Ising model on the sodalite net, with J₁, J₂, J₄ and J₅

The infinite sodalite net has sites (2,1,0), (1,2,0), (2,0,1), (0,2,1), (1,0,2), (0,1,2), repeated with periods (2,2,2), (2,−2,2) and (−2,2,2), with metric R² = x² + y² + z². Each site has a spin σ = ±1, and H = Σ J σᵢσⱼ, counting each pair once, with couplings labelled by symmetry class.

class | R² | example | pairs per site
1 | 2 | (2,1,0) to (1,2,0) | 2
2 | 4 | (2,−1,0) to (2,1,0) | 1
4 | 8 | (2,1,0) to (0,1,2) | 2
5 | 10 | (−2,1,0) to (1,2,0) | 4

Bound the ground-state energy per site, E₀, for (J₁, J₂, J₄, J₅) = (−4, 2, 1, 1), (12, −7, 11, −7), (−20, −6, 5, 2), (6, −2, −1, −1) and (3, 1, 3, −3).

With spatial averages C = ⟨σᵢσⱼ⟩, the energy per site is E = 2J₁C₁ + J₂C₂ + 2J₄C₄ + 4J₅C₅. An inequality that holds in every state of a small cluster can be averaged over all the cluster's symmetry images. That makes it a linear constraint on these moments in any configuration, periodic or not. Below, a, b, c, … are the values on a cluster's sites, in order, and brackets give the classes of their pairs. Each step adds a constraint that the last optimum violates, and minimizes E again. The steps were picked from a wider search, with the final certificate known.

For (−4, 2, 1, 1), E = −8C₁ + 2C₂ + 2C₄ + 4C₅. Term by term, E ≥ −16 at the moments (C₁, C₂, C₄, C₅) = (1, −1, −1, −1).
On the right triangle a (2,−1,0), b (2,1,0), c (2,0,1) [ac, bc in class 1; ab in 2], ⟨(a+b−c)²⟩ = 3 − 4C₁ + 2C₂ ≥ 1, as the sum is odd, so L₁ = 1 − 2C₁ + C₂ ≥ 0. It was −2 at the last optimum; now linear programming gives E ≥ −12 at (1, 1, −1, −1).
On the triangle a (2,−1,0), b (2,1,0), c (1,2,0) [bc in 1; ab in 2; ac in 5], (a−b+c)² ≥ 1 gives L₂ = 1 − C₁ − C₂ + C₅ ≥ 0. It was −2; now E ≥ −28/3 at (1/3, −1/3, −1, −1).
On (2,−1,0), (1,2,0), (3,2,0) [bc in 2; ab, ac in 5], (a+b+c)² ≥ 1 gives L₃ = 1 + C₂ + 2C₅ ≥ 0. It was −4/3; now E ≥ −8 at (1/2, 0, −1, −1/2).
On a (2,0,1), b (2,1,0), c (1,2,0), d (0,2,1) [ab, bc, cd in 1; da in 4], one of a = b, b = c, c = d, d ≠ a must fail. Their failure rates obey 3(1 − C₁)/2 + (1 + C₄)/2 ≥ 1, or L₄ = 2 − 3C₁ + C₄ ≥ 0. It was −1/2; now E ≥ −7 at (1/2, 0, −1/2, −1/2).
On a (2,1,0), b (−1,2,0), c (1,2,0), d (2,3,0), e (2,0,1), f (1,0,2), g (0,1,2) [ac, ae, cd, ef, fg in 1; ad, bc in 2; af, bg, ce, cg, eg in a further class 3, with R² = 6; ag, cf in 4; ab, bd, de in 5; bf, dg in a further class 6, with R² = 12; be, df in a further class 7, with R² = 14], ⟨(a+2b−c+2d+e−f+g)²⟩ = 13 − 8C₁ + 4C₄ + 16C₅ ≥ 1, so L₅ = 3 − 2C₁ + C₄ + 4C₅ ≥ 0. It was −1/2; now E ≥ −20/3 at (1/3, −1/3, −1, −1/3).
On the tetrahedron a (0,2,1), b (1,2,0), c (1,0,2), d (−2,0,1) [ab in 1; bc, da in 4; cd in 5], one of a = b, b ≠ c, c ≠ d, d ≠ a must fail. Their failure rates obey (1 − C₁)/2 + 2(1 + C₄)/2 + (1 + C₅)/2 ≥ 1, or L₆ = 2 − C₁ + 2C₄ + C₅ ≥ 0. It was −2/3; now E ≥ −124/19 at (9/19, −1/19, −11/19, −7/19).
On a (2,0,−1), b (2,−1,0), c (2,1,0), d (1,2,0), e (3,2,0), f (2,3,0), g (2,0,1), k (0,2,1), l (1,0,2), add these lines, whose means follow the arrows:
  −(ac + bg + ce + df) − 2(cd + cg) − 4(dk + gl) → −16C₁
  −(bc + cf) → −2C₂
  4(dl + gk) → 8C₄
  2(af + al + bd + be + ek + fg) → 12C₅
  2(bl + fk) + ad + eg − 2dg − 4kl → 0, in class 3
Over 2⁹ states the least sum is −14, so L₇ = 7 − 8C₁ − C₂ + 4C₄ + 6C₅ ≥ 0. It was −24/19; now E ≥ −6 at (1/2, 0, 0, −1/2).
The certificate is E + 6 = 2L₁ + (1/2)L₃ + (1/2)L₇, in which no term is negative. From above, a search of periodic cells suggests σ = −1 only where x − y − z ≡ 1, 3 mod 8 (24-site cell). Per cell 12 of 48, 12 of 24, 24 of 48 and 72 of 96 pairs are antiparallel, which matches the optimum, so E₀ = −6.
Relative to the ordering energy (a uniformly random configuration’s energy minus this one’s), 6, the gap went 167%, 100%, 56%, 33%, 17%, 11%, 8.8%, 0, and dropping one constraint reopens it to 33% (L₁), 3.0% (L₃) or 8.8% (L₇). For general couplings the multipliers are (J₂ − 3J₁ − 4J₄ − 2J₅)/4 on L₁, (2J₅ − J₁ − J₂ − 4J₄)/2 on L₂, (J₁ + J₂ − 2J₄ + 6J₅)/4 on L₃ and J₄/2 on L₇. Varying J₂ alone, the proof holds for 0 ≤ J₂ ≤ 2.

For (12, −7, 11, −7), E = 24C₁ − 7C₂ + 22C₄ − 28C₅. With L₁ to L₇, E ≥ −81 at (−1, 1, −1, 1).
On the sites of L₂, (b+c−a)² ≥ 1 gives L₈ = 1 + C₁ − C₂ − C₅ ≥ 0. It was −2; now E ≥ −67 at (−1, −1, −1, 1).
On the sites of L₃, (b+c−a)² ≥ 1 gives L₉ = 1 + C₂ − 2C₅ ≥ 0. It was −2; now E ≥ −53 at (−1, −1/3, −1, 1/3).
On the sites of L₁, (a+b+c)² ≥ 1 gives L₁₀ = 1 + 2C₁ + C₂ ≥ 0. It was −4/3; now E ≥ −48 at (−1/2, 0, −1, 1/2).
On the tetrahedron a (0,2,1), b (−2,0,1), c (1,0,2), d (1,2,0) [da in 1; ab, cd in 4; bc in 5], one of a ≠ b, b = c, c ≠ d, d ≠ a must fail. Their failure rates obey 2(1 + C₄)/2 + (1 − C₅)/2 + (1 + C₁)/2 ≥ 1, or L₁₁ = 2 + C₁ + 2C₄ − C₅ ≥ 0. It was −1; now E ≥ −37 at (−1/2, 0, −1/2, 1/2).
On a (2,0,−1), b (2,−1,0), c (2,1,0), d (1,2,0), e (3,2,0), f (1,0,2), g (0,1,2) [ab, ac, cd, ce, fg in 1; bc, de in 2; ad, ae, bf, cf, dg in 3; cg, df in 4; af, bd, be in 5; bg, ef in 6; ag, eg in 7], ⟨(c+d+e+2f+2g−a−b)²⟩ = 13 + 12C₁ + 8C₄ − 8C₅ ≥ 1, so L₁₂ = 3 + 3C₁ + 2C₄ − 2C₅ ≥ 0. It was −1/2; now E ≥ −181/5 at (−1/5, 1/5, −3/5, 3/5).
On the tetrahedron a (−2,0,1), b (−2,3,0), c (1,2,0), d (1,0,2) [cd in 4; ab, bc, da in 5], one of a = b, b = c, c ≠ d, d = a must fail. Their failure rates obey 3(1 − C₅)/2 + (1 + C₄)/2 ≥ 1, or L₁₃ = 2 + C₄ − 3C₅ ≥ 0. It was −2/5; now E ≥ −387/11 at (−3/11, 3/11, −7/11, 5/11).
On a (2,−1,0), b (2,1,0), c (1,2,0), d (1,0,2), e (0,1,2) [bc, de in 1; ab in 2; ad, bd, ce in 3; be, cd in 4; ac in 5; ae in 6], ⟨(b+c+d+e−a)²⟩ = 5 + 4C₁ − 2C₂ + 4C₄ − 2C₅ + 2C₃ − 2C₆ ≥ 1, so 2 + 2C₁ − C₂ + 2C₄ − C₅ + C₃ − C₆ ≥ 0. On a (2,0,−1), b (2,−1,0), c (2,1,0), d (1,2,0), e (3,2,0), f (1,0,2), g (3,0,2) [ab, ac, cd, ce in 1; bc, de, fg in 2; ad, ae, bf, bg, cf, cg in 3; df, eg in 4; af, ag, bd, be in 5; dg, ef in 6], ⟨(c+d+e+f+g−a−b)²⟩ = 7 + 4C₁ + 2C₂ + 4C₄ − 8C₅ − 4C₃ + 4C₆ ≥ 1, so 3 + 2C₁ + C₂ + 2C₄ − 4C₅ − 2C₃ + 2C₆ ≥ 0. Adding these two with weights 2 and 1 cancels C₃ and C₆ and leaves L₁₄ = 7 + 6C₁ − C₂ + 6C₄ − 6C₅ ≥ 0. It was −16/11; now E ≥ −91/3 at (1/3, 1, −1, 1/3).
The certificate is E + 91/3 = (2/27)L₄ + (32/9)L₈ + (34/27)L₁₃ + (31/9)L₁₄. Take σ = −1 only at (1,2,0), (3,2,0), (0,2,1), (0,1,2), (0,3,2), (0,2,3), with periods (4,0,0), (0,4,0), (0,0,4) (12-site cell). Per cell 8 of 24, 0 of 12, 24 of 24 and 16 of 48 pairs are antiparallel, which matches the optimum, so E₀ = −91/3.
Relative to the ordering energy, 91/3, the gap went 167%, 121%, 75%, 58%, 22%, 19%, 16%, 0, and dropping one constraint reopens it to 22% (L₈), 4.7% (L₁₃) or 16% (L₁₄). Dropping just L₄ costs nothing. The simpler choice of σ = −1 only at (2,1,0), (1,2,0), (0,2,1), with periods (2,2,2), (2,−2,2), (−2,2,2) (6-site cell) has moments (0, −1, −1, 0), so the certificate's nonzero terms are L₄ = 1, L₈ = 2, L₁₃ = 1 and L₁₄ = 2, and it lies (2/27)·1 + (32/9)·2 + (34/27)·1 + (31/9)·2 = 46/3 above the lower bound.

For (−20, −6, 5, 2), E = −40C₁ − 6C₂ + 10C₄ + 8C₅. With L₁ to L₁₄, E ≥ −144/5 at (3/5, 1/5, −1/5, −1/5).
On (2,1,0), (1,2,0), (2,0,1) [ab, ac in 1; bc in 3], (b+c−a)² ≥ 1 gives 1 − 2C₁ + C₃ ≥ 0. On a (2,−1,0), b (1,2,0), c (2,0,1), d (0,2,1), e (1,0,2) [ac, bd, ce in 1; ae, bc, de in 3; be, cd in 4; ab in 5; ad in 7], ⟨(a+b−c−d+e)²⟩ = 5 − 6C₁ + 4C₄ + 2C₅ − 2C₃ − 2C₇ ≥ 1, so 2 − 3C₁ + 2C₄ + C₅ − C₃ − C₇ ≥ 0. On a (2,0,−1), b (2,1,0), c (−1,2,0), d (2,3,0), e (2,0,1) [ab, be in 1; ae, bd in 2; ad, bc, cd, de in 5; ac, ce in 7], ⟨(a−b+c+d+e)²⟩ = 5 − 4C₁ + 4C₅ + 4C₇ ≥ 1, so 1 − C₁ + C₅ + C₇ ≥ 0. Adding these three cancels C₃ and C₇ and leaves 4 − 6C₁ + 2C₄ + 2C₅ ≥ 0, or L₁₅ = 2 − 3C₁ + C₄ + C₅ ≥ 0. It was −1/5; now E ≥ −86/3 at (2/3, 1/3, 0, 0).
The certificate is E + 86/3 = (4/3)L₁ + (22/3)L₂ + (28/3)L₄ + (2/3)L₁₅. Take σ = −1 only where x − z ≡ 1, 2, 3 mod 8 (12-site cell). Per cell 4 of 24, 4 of 12, 12 of 24 and 24 of 48 pairs are antiparallel, which matches the optimum, so E₀ = −86/3.
Relative to the ordering energy, 86/3, the gap went 0.47%, 0, and dropping one constraint reopens it to 4.7% (L₁), 26% (L₂), 22% (L₄) or 0.47% (L₁₅). As C₄ = −L₁ − L₂ + L₁₅, any configuration within ε of E₀ has −(3/4)ε ≤ C₄ ≤ (3/2)ε.

For (6, −2, −1, −1), E = 12C₁ − 2C₂ − 2C₄ − 4C₅. With L₁ to L₁₅, E ≥ −12 at (−1, 1, 1, −1).
On a (2,0,1), b (0,2,1), c (1,2,0), d (2,1,0) [bc, cd, da in 1; ab in 4], one of a = b, b ≠ c, c ≠ d, d ≠ a must fail. Their failure rates obey (1 − C₄)/2 + 3(1 + C₁)/2 ≥ 1, or L₁₆ = 2 + 3C₁ − C₄ ≥ 0. It was −2; now E ≥ −9 at (−1/2, 0, 1/2, 1/2).
On the sites of L₅, ⟨(2b+e+f+g−a−c−2d)²⟩ = 13 + 8C₁ − 4C₄ − 16C₅ ≥ 1, so L₁₇ = 3 + 2C₁ − C₄ − 4C₅ ≥ 0. It was −1/2; now E ≥ −116/13 at (−7/13, 1/13, 5/13, 5/13).
On (2,1,0), (1,2,0), (2,0,1) [ab, ac in 1; bc in 3], (a+b+c)² ≥ 1 gives 1 + 2C₁ + C₃ ≥ 0. On a (2,−1,0), b (1,2,0), c (2,0,1), d (0,2,1), e (1,0,2) [ac, bd, ce in 1; ae, bc, de in 3; be, cd in 4; ab in 5; ad in 7], ⟨(a−b+c−d+e)²⟩ = 5 + 6C₁ − 4C₄ − 2C₅ − 2C₃ − 2C₇ ≥ 1, so 2 + 3C₁ − 2C₄ − C₅ − C₃ − C₇ ≥ 0. On a (2,0,−1), b (2,1,0), c (−1,2,0), d (2,3,0), e (2,0,1) [ab, be in 1; ae, bd in 2; ad, bc, cd, de in 5; ac, ce in 7], ⟨(a+b+c−d+e)²⟩ = 5 + 4C₁ − 4C₅ + 4C₇ ≥ 1, so 1 + C₁ − C₅ + C₇ ≥ 0. Adding these three cancels C₃ and C₇ and leaves 4 + 6C₁ − 2C₄ − 2C₅ ≥ 0, or L₁₈ = 2 + 3C₁ − C₄ − C₅ ≥ 0. It was −5/13; now E ≥ −26/3 at (−2/3, 1/3, 0, 0).
The certificate is E + 26/3 = (10/3)L₈ + (4/3)L₁₀ + (4/3)L₁₆ + (2/3)L₁₈. Take σ = −1 only where x − z ≡ 1, 3, 6 mod 8 (12-site cell). Per cell 20 of 24, 4 of 12, 12 of 24 and 24 of 48 pairs are antiparallel, which matches the optimum, so E₀ = −26/3.
Relative to the ordering energy, 26/3, the gap went 38%, 3.8%, 3.0%, 0, and dropping one constraint reopens it to 21% (L₈), 5.1% (L₁₀), 15% (L₁₆) or 3.0% (L₁₈). For general couplings the multipliers are (2J₁ − 2J₂ + 6J₄)/3 on L₈, (2J₁ + J₂ + 6J₄)/3 on L₁₀, (2J₁ − 2J₂ + 12J₅)/3 on L₁₆ and (2J₂ − 2J₁ − 6J₄ − 12J₅)/3 on L₁₈. Varying J₅ alone, the proof holds for −4/3 ≤ J₅ ≤ −5/6. Below −4/3 the structure is beaten by σ = −1 only at (1,0,−2), (2,0,−1), (−2,1,0), (−1,2,0), (1,2,0), (2,3,0), (0,−2,1), (2,0,1), (0,−1,2), (3,0,2), (0,1,2), (0,2,3), with periods (4,4,0), (4,0,4), (0,4,4) (24-site cell), with moments (−1/2, 0, 0, 1/2). Above −5/6 it is beaten by σ = −1 only at (1,2,0), (3,2,0), (2,0,1), (0,1,2), (0,3,2), (2,0,3), with periods (4,0,0), (0,4,0), (0,0,4) (12-site cell), with moments (−1, 1, −1, −1).

For (3, 1, 3, −3), E = 6C₁ + C₂ + 6C₄ − 12C₅. With L₁ to L₁₈, E ≥ −71/7 at (−2/7, 1/7, −2/7, 4/7).
On a (2,0,−1), b (0,2,−1), c (2,−1,0), d (2,1,0), e (−1,2,0), f (1,2,0), g (3,2,0), k (2,3,0), l (2,0,1), m (0,2,1), o (1,0,2), p (0,1,2), add:
  4(df + op) + 3(dl + fm) + 2(ac + be + gk + lo + mp) + dg + fk − 2(cl + em) − 3(ad + bf) → 16C₁
  dk + fg − 2(cd + ef) → −2C₂
  6ab + 4(dp + fo) + 2lm → 16C₄
  −2(cf + cg + de + ek + gm + kl) − 4(ak + ao + bg + bp) → −28C₅
  4(do + fp) + 3(dm + fl) + 2(lp + mo) − 2(co + ep) − 3(af + bd) − 4(ag + bk) → 0, in class 3
  2(go + kp) − 2(cp + eo) → 0, in class 6
  2(ae + bc + gp + ko) − 4(ap + bo) → 0, in class 7
Over 2¹² states the least sum is −22, so L₁₉ = 11 + 8C₁ − C₂ + 8C₄ − 14C₅ ≥ 0. It was −12/7; now E ≥ −19/2 at (−1/4, −1/2, −3/4, 1/4).
On a (2,0,−1), b (0,2,−1), c (2,−1,0), d (2,1,0), e (1,2,0), f (3,2,0), g (2,3,0), k (2,0,1), l (0,2,1), m (1,0,2), o (3,0,2), p (0,1,2), add:
  ac + de + dk + el + fg + km + lp + mp − (be + ko) → 6C₁
  ak + ef → 2C₂
  2(em + kl) + ab + fo → 6C₄
  −(ag + am + ao + bf + bp + ce + cf + fl + gk + op) → −10C₅
  dl + dm + ek + ep + kp + lm − (ae + cm + fk + gl) − 2af → 0, in class 3
  al + fm − (cp + gp) → 0, in class 6
  bc + go − (bm + lo) → 0, in class 7
Over 2¹² states the least sum is −8, so L₂₀ = 4 + 3C₁ + C₂ + 3C₄ − 5C₅ ≥ 0. It was −3/4; now E ≥ −9 at (−1/2, 0, 0, 1/2).
The certificate is E + 9 = (5/6)L₉ + (1/2)L₁₉ + (2/3)L₂₀. Take σ = −1 only at (1,0,−2), (2,0,−1), (−2,1,0), (−1,2,0), (1,2,0), (2,3,0), (0,−2,1), (2,0,1), (0,−1,2), (3,0,2), (0,1,2), (0,2,3), with periods (4,4,0), (4,0,4), (0,4,4) (24-site cell). Per cell 36 of 48, 12 of 24, 24 of 48 and 24 of 96 pairs are antiparallel, which matches the optimum, so E₀ = −9.
Relative to the ordering energy, 9, the gap went 13%, 5.6%, 0, and dropping one constraint reopens it to 3.2% (L₉), 4.4% (L₁₉) or 5.6% (L₂₀). The simpler choice of σ = −1 only at (2,1,0), (1,2,0), (0,2,1), with periods (2,2,2), (2,−2,2), (−2,2,2) (6-site cell) has moments (0, −1, −1, 0), so the certificate's nonzero term is L₁₉ = 4, and it lies (1/2)·4 = 2 above the lower bound.

The searches whose results were kept took 2 s.